Ground-state bootstrap of a tetrahedron of quartic oscillators

On the whole of ℝ⁴, with ħ = 1, H = ½(p_x² + p_y² + p_z² + p_w²) + V and
  V = 0.1(x⁴ + y⁴ + z⁴ + w⁴) + 0.25[(x − w)⁴ + (x − y)⁴ + (x − z)⁴ + (y − w)⁴ + (y − z)⁴ + (z − w)⁴].
Bound the ground energy E₀ on both sides.

Bounds, including derived ones, are rounded outwards (lower ones down, upper ones up). Widths, growth factors and percentages come from the printed numbers, and keep two significant digits.

Expanded, V = 0.85x⁴ − x³y − x³z − x³w + 1.5x²y² + 1.5x²z² + 1.5x²w² − xy³ − xz³ − xw³ + 0.85y⁴ − y³z − y³w + 1.5y²z² + 1.5y²w² − yz³ − yw³ + 0.85z⁴ − z³w + 1.5z²w² − zw³ + 0.85w⁴. The ground state is invariant under (x, y, z, w) → (−x, −y, −z, −w), (z, w) → (w, z), (y, z) → (z, y) and (x, y) → (y, x). The partial derivatives of V are
  V_x = 3.4x³ − 3x²y − 3x²z − 3x²w + 3xy² + 3xz² + 3xw² − y³ − z³ − w³
  V_y = −x³ + 3x²y − 3xy² + 3.4y³ − 3y²z − 3y²w + 3yz² + 3yw² − z³ − w³
  V_z = −x³ + 3x²z − 3xz² − y³ + 3y²z − 3yz² + 3.4z³ − 3z²w + 3zw² − w³
  V_w = −x³ + 3x²w − 3xw² − y³ + 3y²w − 3yw² − z³ + 3z²w − 3zw² + 3.4w³
Stationarity, ⟨[H, O]⟩ = 0, gives
  O = xp_x: ⟨p_x²⟩ = 3.4⟨x⁴⟩ − 3⟨x³y⟩ − 3⟨x³z⟩ − 3⟨x³w⟩ + 3⟨x²y²⟩ + 3⟨x²z²⟩ + 3⟨x²w²⟩ − ⟨xy³⟩ − ⟨xz³⟩ − ⟨xw³⟩
So E₀ = ⟨ε⟩, with ε = 2.55x⁴ − 3x³y − 3x³z − 3x³w + 4.5x²y² + 4.5x²z² + 4.5x²w² − 3xy³ − 3xz³ − 3xw³ + 2.55y⁴ − 3y³z − 3y³w + 4.5y²z² + 4.5y²w² − 3yz³ − 3yw³ + 2.55z⁴ − 3z³w + 4.5z²w² − 3zw³ + 2.55w⁴.

Every state has ⟨O†O⟩ ≥ 0, and the ground state also has ⟨O†[H, O]⟩ ≥ 0, as O cannot lower its energy. For O = ∂_x + W, with a polynomial W, these are ⟨P⟩ ≥ 0 and ⟨N⟩ ≥ 0, where
  P = xV_x + W² − W_x, N = ½V_xx − 2WV_x + 0.5|∇W|², and likewise in the other variables.

From below:
  O = ∂_x + 1.5x − 0.3y − 0.3z − 0.3w: P₁ = 3.4x⁴ − 3x³y − 3x³z − 3x³w + 3x²y² + 3x²z² + 3x²w² − xy³ − xz³ − xw³ + 2.25x² − 0.9xy − 0.9xz − 0.9xw + 0.09y² + 0.18yz + 0.18yw + 0.09z² + 0.18zw + 0.09w² − 1.5
  O = ∂_y − 0.3x + 1.5y − 0.3z − 0.3w: P₂ = −x³y + 3x²y² − 3xy³ + 3.4y⁴ − 3y³z − 3y³w + 3y²z² + 3y²w² − yz³ − yw³ + 0.09x² − 0.9xy + 0.18xz + 0.18xw + 2.25y² − 0.9yz − 0.9yw + 0.09z² + 0.18zw + 0.09w² − 1.5
  O = ∂_z − 0.3x − 0.3y + 1.5z − 0.3w: P₃ = −x³z + 3x²z² − 3xz³ − y³z + 3y²z² − 3yz³ + 3.4z⁴ − 3z³w + 3z²w² − zw³ + 0.09x² + 0.18xy − 0.9xz + 0.18xw + 0.09y² − 0.9yz + 0.18yw + 2.25z² − 0.9zw + 0.09w² − 1.5
  O = ∂_w − 0.3x − 0.3y − 0.3z + 1.5w: P₄ = −x³w + 3x²w² − 3xw³ − y³w + 3y²w² − 3yw³ − z³w + 3z²w² − 3zw³ + 3.4w⁴ + 0.09x² + 0.18xy + 0.18xz − 0.9xw + 0.09y² + 0.18yz − 0.9yw + 0.09z² − 0.9zw + 2.25w² − 1.5
  ε − 0.5P₁ − 0.5P₂ − 0.5P₃ − 0.5P₄ = 0.85x⁴ − x³y − x³z − x³w + 1.5x²y² + 1.5x²z² + 1.5x²w² − xy³ − xz³ − xw³ + 0.85y⁴ − y³z − y³w + 1.5y²z² + 1.5y²w² − yz³ − yw³ + 0.85z⁴ − z³w + 1.5z²w² − zw³ + 0.85w⁴ − 1.26x² + 0.72xy + 0.72xz + 0.72xw − 1.26y² + 0.72yz + 0.72yw − 1.26z² + 0.72zw − 1.26w² + 3
This is 2.28 plus a sum of squares, whose exact Gram matrix has size 11.
Hence E₀ ≥ 2.28.

From above:
  O = ∂_x + 2.5x − 0.2y − 0.2z − 0.2w: N₅ = −17x⁴ + 16.36x³y + 16.36x³z + 16.36x³w − 16.2x²y² − 2.4x²yz − 2.4x²yw − 16.2x²z² − 2.4x²zw − 16.2x²w² + 6.2xy³ + 1.2xy²z + 1.2xy²w + 1.2xyz² + 1.2xyw² + 6.2xz³ + 1.2xz²w + 1.2xzw² + 6.2xw³ − 0.4y⁴ − 0.4y³z − 0.4y³w − 0.4yz³ − 0.4yw³ − 0.4z⁴ − 0.4z³w − 0.4zw³ − 0.4w⁴ + 5.1x² − 3xy − 3xz − 3xw + 1.5y² + 1.5z² + 1.5w² + 3.185
  O = ∂_y − 0.2x + 2.5y − 0.2z − 0.2w: N₆ = −0.4x⁴ + 6.2x³y − 0.4x³z − 0.4x³w − 16.2x²y² + 1.2x²yz + 1.2x²yw + 16.36xy³ − 2.4xy²z − 2.4xy²w + 1.2xyz² + 1.2xyw² − 0.4xz³ − 0.4xw³ − 17y⁴ + 16.36y³z + 16.36y³w − 16.2y²z² − 2.4y²zw − 16.2y²w² + 6.2yz³ + 1.2yz²w + 1.2yzw² + 6.2yw³ − 0.4z⁴ − 0.4z³w − 0.4zw³ − 0.4w⁴ + 1.5x² − 3xy + 5.1y² − 3yz − 3yw + 1.5z² + 1.5w² + 3.185
  O = ∂_z − 0.2x − 0.2y + 2.5z − 0.2w: N₇ = −0.4x⁴ − 0.4x³y + 6.2x³z − 0.4x³w + 1.2x²yz − 16.2x²z² + 1.2x²zw − 0.4xy³ + 1.2xy²z − 2.4xyz² + 16.36xz³ − 2.4xz²w + 1.2xzw² − 0.4xw³ − 0.4y⁴ + 6.2y³z − 0.4y³w − 16.2y²z² + 1.2y²zw + 16.36yz³ − 2.4yz²w + 1.2yzw² − 0.4yw³ − 17z⁴ + 16.36z³w − 16.2z²w² + 6.2zw³ − 0.4w⁴ + 1.5x² − 3xz + 1.5y² − 3yz + 5.1z² − 3zw + 1.5w² + 3.185
  O = ∂_w − 0.2x − 0.2y − 0.2z + 2.5w: N₈ = −0.4x⁴ − 0.4x³y − 0.4x³z + 6.2x³w + 1.2x²yw + 1.2x²zw − 16.2x²w² − 0.4xy³ + 1.2xy²w − 2.4xyw² − 0.4xz³ + 1.2xz²w − 2.4xzw² + 16.36xw³ − 0.4y⁴ − 0.4y³z + 6.2y³w + 1.2y²zw − 16.2y²w² − 0.4yz³ + 1.2yz²w − 2.4yzw² + 16.36yw³ − 0.4z⁴ + 6.2z³w − 16.2z²w² + 16.36zw³ − 17w⁴ + 1.5x² − 3xw + 1.5y² − 3yw + 1.5z² − 3zw + 5.1w² + 3.185
  −ε − 0.21N₅ − 0.21N₆ − 0.21N₇ − 0.21N₈ = 1.272x⁴ − 1.5696x³y − 1.5696x³z − 1.5696x³w + 2.304x²y² + 2.304x²z² + 2.304x²w² − 1.5696xy³ − 1.5696xz³ − 1.5696xw³ + 1.272y⁴ − 1.5696y³z − 1.5696y³w + 2.304y²z² + 2.304y²w² − 1.5696yz³ − 1.5696yw³ + 1.272z⁴ − 1.5696z³w + 2.304z²w² − 1.5696zw³ + 1.272w⁴ − 2.016x² + 1.26xy + 1.26xz + 1.26xw − 2.016y² + 1.26yz + 1.26yw − 2.016z² + 1.26zw − 2.016w² − 2.6754
This is −3.9 plus a sum of squares, whose exact Gram matrix has size 11.
Hence E₀ ≤ 3.9.

Give weight 1 to x, y, z and w and weight 2 to each momentum. Both conditions, for all O up to a total weight, and stationarity, for products of two such O, form a semidefinite program in the moments. Its least and greatest ⟨H⟩ bound E₀, and its duals are checked exactly. The width between the bounds is relative to the zero-point energy, E₀ − min V ≈ 2.85.

constraints | free moments | lower | upper | width | seconds
⟨V⟩ with position moments only | 7 | 0 | none | — | 0.06
weight 2, without ⟨O†[H, O]⟩ ≥ 0 | 7 | 2.32 | none | — | 0.08
weight 2 (19 operators) | 7 | 2.32 | 3.60 | 0.45 | 0.1
weight 3 (55 operators) | 18 | 2.8502 | 2.911 | 0.021 | 0.5
weight 4 (140 operators) | 40 | 2.854046 | 2.85478 | 2.6×10⁻⁴ | 2
weight 5 (316 operators) | 83 | 2.85406789 | 2.85406861 | 2.5×10⁻⁷ | 10

Trial states give E₀ ≤ 3.17 (Hartree product) and E₀ ≤ 2.85406800 (15 oscillator states a variable). The bootstrap's upper bound passes the first at weight 3.

With constraints left out at weight 4, each bound's distance from the opposite end of the best interval, [2.85406789, 2.85406800], grows by the factor in brackets:

restriction | lower | upper
no product of two momenta | 2.85389 (×8.1) | 2.85480 (×1.0)
no O above weight 2 mixes three variables | 2.854030 (×1.7) | 2.8554 (×1.9)
⟨O†O⟩ only without momenta | 2.29 (×26000) | 2.936 (×120)
⟨O†[H, O]⟩ ≥ 0 only to weight 3, stationarity kept | 2.8502 (×180) | 2.911 (×80)
⟨O†O⟩ only to weight 3 | 2.8507 (×150) | 2.868 (×20)

The same constraints bound other means. The further columns are uncertified.

mean of | certified at weight 4 | a loose optimum at weight 2, without ⟨O†[H, O]⟩ ≥ 0 | Hartree product state
x² | [0.35925, 0.35957] | 0.42 | 0.24
xy | [0.14084, 0.14113] | 0.16 | 0 within 10⁻⁴
x⁴ | [0.36934, 0.36973] | 0.33 | 0.16
p_x² | [0.95134, 0.95160] | 0.77 | 1.06

The covariance of x and y is in [0.14084, 0.14113], so they are correlated. The variance of x is at least 0.359, so the dipole sum rule makes its polarizability at least 4 × 0.359² ≥ 0.515. A Gaussian with variances 0.24, 0.24, 0.24 and 0.24 gives E₀ ≤ 3.190, above the best upper bound by 12% of the zero-point energy.